Pairing of 16 active electrons in shells of a cubic grain: quasi-spin bounds

Above twelve frozen levels, the model keeps five levels at ε = 0, 1, 3, 4, 7 (in model units), with room for Ω = 6, 4, 6, 6, 6 time-reversed pairs. All 16 electrons are paired (seniority 0). With p_j pairs in level j, and S₊ = Σ S_j₊ creating a pair in any state,
H = 2 p₂ + 6 p₃ + 8 p₄ + 14 p₅ − G S₊S₋, G = 0.6.
Bound the lowest energy E in this sector.

Bounds are rounded outwards (lower ones down, upper ones up), and the terms that go into them to the safe side. Gaps come from the printed numbers, unless stated otherwise.

The levels are quasi-spins 3, 2, 3, 3, 3, with S_j₊S_j₋ = p_j(Ω_j − p_j + 1). The Fermi sea p = (6, 2, 0, 0, 0) gives E ≤ 4 − 0.6·(6·1 + 2·3) = −3.2. The total quasi-spin is ≤ 14, so its Casimir gives S₊S₋ ≤ 8·21 = 168 and E ≥ 4 − 0.6·168 = −96.8. The state φ that attains 168 fills each level to 2/7, and has energy (2/7)·176 − 100.8 ≤ −50.5.

Schur complement. The state φ draws 8 of 28 places without replacement, so its energy variance is (8·20/27)·[1792/28 − (176/28)²] ≤ 145.13. Orthogonal to φ the quasi-spin is ≤ 13, so S₊S₋ ≤ 7·20 and H ≥ 4 − 0.6·140 = −80. With φ's energy rounded down, the lower root of (−50.52 − E)(−80 − E) = 145.13 gives E ≥ −84.3.

Pair vibrations (RPA). Close the lowest two levels, with ten pairs and energy 8. Let b = S_j₋/√Ω_j above and S_j₊/√Ω_j below. Then b†b is at most the number of excitations and [b, b†] ≤ 1, so Bogoliubov's sum of squares for true bosons, if stable, still bounds H from below. Give the bosons the coupling 0.11, and bound the other 0.49 of G by the Casimir. The modes solve
6/z + 4/(z − 2) + 6/(6 − z) + 6/(8 − z) + 6/(14 − z) = 1/0.11.
At z = 3.23 the left side is at most 1.8576 + 3.2521 + 2.1661 + 1.2579 + 0.5572 < 1/0.11, so this chemical potential is stable, and the roots below that are ≤ 0.63 and 3.23. Their shifts from the closed levels give the zero-point energy, and the two missing pairs count at the chemical potential, so E ≥ 8 − 2·3.23 − (0.63 − 0) − (3.23 − 2) − 0.49·168 ≥ −82.7.

Two-level pieces. Write H as a sum of four pieces, each with one step of the spectrum and a share of G, so that E is at least the sum of their minima. With q pairs above level k, a piece is tridiagonal in q, for two quasi-spins that Perron–Frobenius makes maximal.
k | piece | quasi-spins | q | lowest ≥
1 | 2 q − 0.102 S₊S₋ | 3, 11 | 2 to 8 | −6.19
2 | 4 q − 0.222 S₊S₋ | 5, 9 | 0 to 8 | −20.46
3 | 2 q − 0.102 S₊S₋ | 8, 6 | 0 to 8 | −12.17
4 | 6 q − 0.174 S₊S₋ | 11, 3 | 0 to 6 | −23.94
Piece 1 has diagonal (−0.896, −1.14, −0.976, −0.404, 0.576, 1.964, 3.76) and off-diagonal −0.102·(√360, √760, √1080, √1224, √1120, √720). Shifted by 6.19, its pivots are 5.29, 4.34, 3.39, 2.47, 1.62, 0.960, 2.1 > 0.
Piece 4 has diagonal (−20.88, −14.532, −7.488, 0.252, 8.688, 17.82, 27.648) and off-diagonal −0.174·(√720, √1120, √1224, √1080, √760, √360). Shifted by 23.94, its pivots are 3.06, 2.28, 1.61, 1.13, 3.79, 35.7, 51 > 0.
Summing all four, E ≥ −62.76.

Barta. No off-diagonal element of H is positive, so E is at least the least local energy Hψ/ψ of any ψ > 0. With the amplitude Π x_j^p_j on each placement of the 8 pairs, Hψ/ψ = Σ 2ε_j p_j − G[8 + (Σ p_j/x_j)(Σ (Ω_j − p_j) x_j)]. For x = 1, 0.854, 0.664, 0.597, 0.457, the five lowest of the 440 fillings p and the highest are
(6, 2, 0, 0, 0): 4 − 0.6·(8 + 8.342·12.016) ≥ −60.95
(4, 4, 0, 0, 0): 8 − 0.6·(8 + 8.684·12.308) ≥ −60.93
(5, 3, 0, 0, 0): 6 − 0.6·(8 + 8.513·12.162) ≥ −60.93
(0, 0, 0, 2, 6): 100 − 0.6·(8 + 16.4792·15.788) ≥ −60.91
(0, 0, 2, 6, 0): 60 − 0.6·(8 + 13.063·14.814) ≥ −60.91
(4, 0, 0, 0, 4): 56 − 0.6·(8 + 12.753·13.896) ≥ −55.13
So E ≥ −60.95.

The projected BCS state (S₁₊ + 0.87 S₂₊ + 0.68 S₃₊ + 0.6 S₄₊ + 0.44 S₅₊)⁸|0⟩/8! has a squared norm of about 16433, the t⁸ coefficient of (1 + t)⁶ (1 + 0.7569 t)⁴ (1 + 0.4624 t)⁶ (1 + 0.36 t)⁶ (1 + 0.1936 t)⁶. It has ⟨p⟩ ≈ 2.72, 1.53, 1.62, 1.34, 0.789 and, from unrounded values, Σ 2ε_j⟨p_j⟩ ≤ 34.5262 and ⟨S₊S₋⟩ ≥ 155.3349, so E ≤ 34.5262 − 0.6·155.3349 ≤ −58.674. Barta's least and greatest local energies Hψ/ψ for a converged ψ > 0 (440 components, 20 ms) give −58.680 ≤ E ≤ −58.679, with ⟨p⟩ ≈ 2.72, 1.54, 1.61, 1.34, 0.794. That upper bound is a gain of 55.479 on the sea, of which this projected state misses 0.0090%.

The column G = 0.6 gives the gap from each lower bound above to −58.679, as a share of that gain. The other two use their own gains, and retuned, unrounded bounds.
method | G = 0.15 | G = 0.6 | G = 2.4 | time
Casimir | 797% | 69% | 13% | <1 ms
Schur | 758% | 46% | 1.0% | <1 ms
bosons | 251% | 43% | 9.1% | 0.1 s
two-level pieces | 133% | 7.4% | 0.36% | 60 ms
Barta | 107% | 4.1% | 0.20% | 60 ms